Entropy of the six-colouring problem on the kagome lattice

The infinite kagome lattice has sites A, B and C in each cell (x,y). The bonds are A–B, A–B(−1,0), A–C, A–C(0,−1), B–C, B–C(1,−1) and their translates, where a bare letter means cell 0. Each site has one of the colours a, b, c, d, e, f, and δᵢⱼ is 1 for equal colours and 0 otherwise. The Boltzmann weight has a factor (1 − δᵢⱼ) for each bond. Z sums these weights on a box of N sites with free boundaries. Bound p = lim (ln Z)/N, the entropy per site.

Bounds are rounded outwards (lower ones down, upper ones up). Gaps and percentages come from the printed numbers.

Give the states a, b, c, d, e, f independent probabilities (1/2, 0, 0, 0, 0, 1/2) on A; (0, 0, 1/2, 0, 1/2, 0) on B; (0, 1/2, 0, 1/2, 0, 0) on C, which breaks no exclusion. No state has an entropy above p, so p ≥ 0.6931.

Order the sites by y, then x, then letter, and write the weight as a product of one factor W per site, which depends on that site and on a few earlier ones, its shield. Summing over the last site turns its W into a number R(shield), and so on backwards, so each site multiplies Z by between min R and max R. Moving a positive factor from some sites in one W to their translates in another leaves p unchanged, and can make R more even. Each site is numbered 0, and its shield 1, 2, … is the first k of its list.
A: B(−1,0), C(0,−1), C(1,−1), C(−1,0), C(2,−1), C(−2,0), C(3,−1)
B: A, C(1,−1), C(2,−1), C(−1,0), C(3,−1), C(−2,0), C(4,−1)
C: B, A, C(−1,0), C(2,−1), C(−2,0), C(1,−1), C(3,−1)
Shield states are listed up to permuting the colours. States that break an exclusion within the shield cannot occur, and are left out.

With nothing moved, only the sites that interact with site 0 matter.
A: With the exclusion already obeyed on 1–2, W = (1 − δ₀₁)(1 − δ₀₂), and R = 4 always.
B: W = (1 − δ₀₁)(1 − δ₀₂), so R(aa) = 5, R(ab) = 4.
C: With the exclusion already obeyed on 1–2, W = (1 − δ₀₁)(1 − δ₀₂), and R = 4 always.
Hence 4 × 4 × 4 ≤ e^(3p) ≤ 4 × 5 × 4, and 1.386 ≤ p ≤ 1.461.

At k = 3, move factors from 1,3 of A to 0,3 of B; 2,3 of A to 3,0 of C; 1,2 of B to 0,3 of A and 2,3 of B to 3,0 of C.
A: With the exclusion already obeyed on 1–2, W = (1 − δ₀₁)(1 − δ₀₂) · (18/17)^(δ₁₃ + δ₂₃) · (21/17)^δ₀₃, and R = 4×18/17 = 72/17 always.
B: W = (1 − δ₀₁)(1 − δ₀₂) · (17/18)^δ₀₃ · (17/21)^δ₁₂ · (67/68)^δ₂₃, so R(aaa) = 5×67/84 = 335/84, R(aab) = 289/378 + 4×17/21 = 1513/378, R(aba) = 4, R(abb) = 4×67/68 = 67/17, R(abc) = 17/18 + 3 = 71/18.
C: With the exclusion already obeyed on 1–2, W = (1 − δ₀₁)(1 − δ₀₂) · (17/18)^δ₀₃ · (68/67)^δ₀₃, so R(aba) = R(abb) = 4, R(abc) = 578/603 + 3 = 2387/603.
Hence 72/17 × 67/17 × 2387/603 ≤ e^(3p) ≤ 72/17 × 1513/378 × 4, and 1.3969 ≤ p ≤ 1.4056.

At k = 4, move factors from 1,3 of A to 0,3 of B; 2,3 of A to 3,0 of C; 1,2 of B to 0,3 of A; 2,3 of B to 3,0 of C; 2,3 of C to 0,4 of A and 1,3 of C to 0,4 of B.
A: With the exclusion already obeyed on 1–2 and 1–4, W = (1 − δ₀₁)(1 − δ₀₂) · (18/17)^(δ₁₃ + δ₂₃) · (21/17)^δ₀₃ · (92/91)^δ₀₄, so R(abab) = R(abbb) = R(abcb) = 4×1.05882 ≈ 4.2353, R(abac) = R(abbc) = 1.0705 + 3×1.0588 = 4.2469, R(abcc) = 1.2489 + 3 = 4.2489, R(abcd) = 1.2353 + 1.0110 + 2 = 4.2463.
B: W = (1 − δ₀₁)(1 − δ₀₂) · (17/18)^δ₀₃ · (17/21)^δ₁₂ · (70/71)^δ₂₃ · (92/91)^δ₀₄, so R(aaaa) = 3.9906, R(aaab) = 3.9994, R(aaba) = 4.0026, R(aabb) = 4.0110, R(aabc) = 0.7646 + 0.8184 + 3×0.8095 = 4.0115, R(abaa) = R(abab) = 4.0000, R(abac) = 4.0110, R(abba) = R(abbb) = 4×0.98592 ≈ 3.9437, R(abbc) = 3.9545, R(abca) = R(abcb) = 3.9444, R(abcc) = 3.9548, R(abcd) = 3.9554.
C: With the exclusion already obeyed on 1–2, W = (1 − δ₀₁)(1 − δ₀₂) · (17/18)^δ₀₃ · (71/70)^δ₀₃ · (91/92)^(δ₁₃ + δ₂₃), so R(abca) = R(abcb) = R(abcc) = R(abcd) = 0.9579 + 3 = 3.9579, and otherwise R = 3.9565.
Hence, rounding outwards, 4.2352 × 3.9436 × 3.9565 ≤ e^(3p) ≤ 4.2489 × 4.0116 × 3.9580, and 1.3969 ≤ p ≤ 1.4039.

Next, arbitrary moved factors are optimized for each side separately, the lower one by a local search. The upper bound is then the Markov entropy decomposition, which replaces the entropy per site by that of a site given its shield. Gaps are relative to Δ ≈ 1.40, the midpoint of the best bounds.
k | shield states | p ≥ | p ≤ | gap/Δ | time
2 | 4 | 1.386 | 1.461 | 5.4% | 0.2 s
3 | 11 | 1.3978 | 1.4055 | 0.55% | 0.3 s
4 | 32 | 1.3985 | 1.4032 | 0.34% | 0.8 s
5 | 116 | 1.3992 | 1.4005 | 0.093% | 3 s
6 | 431 | 1.39992 | 1.40018 | 0.019% | 0.5 s
7 | 1,920 | 1.399975 | 1.400025 | 0.0036% | 3 s

Adding C(1,−1) for A, C(2,−1) for B and C(−1,0) for C at k = 3 divides the gap by 9.7, while adding C(−1,0) for A, C(−1,0) for B and C(2,−1) for C at k = 4 removes 39% of it. The Bethe approximation, 1.4271, lies 1.9% of Δ above the best upper bound. At k = 6, the upper bound is 1.461 with nothing moved, no better with one-site factors, 1.40056 with pairs and 1.40018 with triples, as with all factors.